An off-centre donor in a parabolic wire

The confinement has ω_x = 2 and ω_y = 2. In effective atomic units and without spin, H = ½p² + 2(x − 0.5)² + 2y² − 1/r. Enclose E, the lowest level with even parity under y → −y and odd parity under z → −z, in the 3D continuum.

Bounds, including intermediate ones, are rounded outwards (lower ones down, upper ones up). Gaps and percentages come from the printed numbers.

Expanded, H = H₀ − 1/r with H₀ = ½p² + 2ρ² − 2x + 0.5, where ρ² = x² + y². Its normal modes have Ω = 2 along x; Ω = 2 along y, and motion along z is free. So its spectrum in the sector starts at E₀ = 2.

Dropping the harmonic terms leaves the Coulomb level n = 2, so E ≥ −1/8. Giving 0.16p² to the attraction puts its level n = 2 at −0.125/0.32. Then H₀ − 0.16p² starts at 2·√0.68 ≥ 1.6492. Together, E ≥ 1.2585. From above, the trial function r e^(−λr) with nℓ, abs(m) = 2p, 0 has ⟨H⟩ = 0.5λ² − 0.5λ + 0.5 + 6/λ², and λ = 2 gives E ≤ 3.

To prove E ≥ ε, show that H − ε has no negative eigenvalue. For a share t of the kinetic energy, write H − ε = [t(p² + λ²)/2 − 1/r] + W. The bracket is diagonal in the Sturmians, which are Coulomb functions with the common exponent λ and ⟨1/r⟩ = 1. Its entries are tλn − 1, with n = radial nodes + ℓ + 1, so only the first few are negative. If W ≥ 0, then W ≥ WP(PWP)⁻¹PW for any projector P (Aronszajn), and with P on a few Sturmians that leaves a finite matrix. For one function φ, with w = ⟨s, Wφ⟩ on each Sturmian s, the determinant changes sign, so that one negative eigenvalue is lifted, if ⟨φ, Wφ⟩ + Σw²/(tλn − 1) < 0. Sturmians left out of a table have w = 0.

Take t = 0.16, λ = 2.5 and ε = 1.33. Then H₀ − 0.08p² starts at 2·√0.84 ≥ 1.8330. That is at least ε + tλ²/2 = 1.83, so W ≥ 0. For the single Sturmian φ with nℓ, abs(m) = 2p, 0,
  Wφ = [4.2/r − 3.955 + 2ρ² − 2x]φ.
The table has each operator's element between s and φ at λ = 1. By scaling, w is their sum with the weights −3.955/2.5 = −1.582, 2/2.5³ = 0.128 and −2/2.5² = −0.32, plus 4.2 for s = φ.
s (nℓ, abs(m)) | overlap | ρ² | x | w | tλn − 1 | w²/(tλn − 1)
2p, 0 | 2 | 6 | 0 | 1.804 | −0.2 | −16.27
3p, 0 | −1 | −9 | 0 | 0.4300 | 0.2 | 0.9245
3d, 1 | 0 | 0 | −3 | 0.9600 | 0.2 | 4.608
4p, 0 | 0 | 9√10/5 | 0 | 0.7286 | 0.6 | 0.8848
4d, 1 | 0 | 0 | √6/2 | −0.3919 | 0.6 | 0.2560
4f, 0 | 0 | −12√10/5 | 0 | −0.9715 | 0.6 | 1.573
5p, 0 | 0 | −3√5/5 | 0 | −0.1717 | 1 | 0.02948
5f, 0 | 0 | 6√5/5 | 0 | 0.3435 | 1 | 0.1180
The last column and ⟨φ, Wφ⟩ = 1.804 add up to −6.1 < 0. That lifts the bracket's only negative entry, so E ≥ 1.33.

Now P takes all Sturmians with n ≤ N. The upper bound is Rayleigh–Ritz's in the same shells, with its own λ, and both are checked in interval arithmetic.
N | functions | λ | t | lower | upper | gap/binding | seconds, given λ
2 | 1 | 2.4 | 0.16 | 1.37 | 3.0 | 5.3 | 0.02
3 | 3 | 1.9 | 0.2 | 1.42 | 2.38 | 3.1 | 0.02
4 | 7 | 2.5 | 0.123 | 1.48 | 2.11 | 2.0 | 0.02
6 | 22 | 2.5 | 0.105 | 1.55 | 1.85 | 0.97 | 0.03
8 | 50 | 2.5 | 0.094 | 1.600 | 1.760 | 0.52 | 0.03
11 | 125 | 3 | 0.064 | 1.644 | 1.710 | 0.21 | 0.07
15 | 308 | 4 | 0.036 | 1.670 | 1.694 | 0.078 | 0.3
18 | 525 | 4 | 0.035 | 1.679 | 1.691 | 0.039 | 1
The binding energy obeys 0.309 ≤ E₀ − E ≤ 0.321, and relative gaps use its lower end. The earlier lower bounds fall short of the best upper one by 588% (free atom), 140% (shared kinetic energy) and 117% (one-function projection).

Keeping only the lowest angular momenta, at N = 15 and the same λ, with t searched afresh:
max ℓ | its weight in ψ at N = 18 (uncertified) | lower | upper
1 | 0.5254 | 1.22 | 2.8
2 | 0.0926 | 1.36 | 2.26
3 | 0.1968 | 1.46 | 2.04
4 | 0.0538 | 1.52 | 1.90
5 | 0.0632 | 1.55 | 1.84

The best Ritz function's moments (uncertified), with the first trial's in brackets, are ⟨1/r⟩ ≈ 0.523 (1.00), ⟨x²⟩ ≈ 0.476 (0.375), ⟨y²⟩ ≈ 0.246 (0.375), ⟨z²⟩ ≈ 5.97 (1.13) and ⟨x⟩ ≈ 0.478 (0).

Other levels, bounded the same way:
sector | level | lower | upper | level − E ≥ | ≤
even in y, even in z | 1 | 0.89281 | 0.89284 | −0.79819 | −0.78616
odd in y, even in z | 1 | 3.27936 | 3.28009 | 1.58836 | 1.60109

Varying a factor on the confining frequencies:
factor | E₀ | binding at least | at most
0.3 | 0.6 | 0.26230 | 0.26261
0.7 | 1.4 | 0.2972 | 0.3048
1 | 2 | 0.309 | 0.321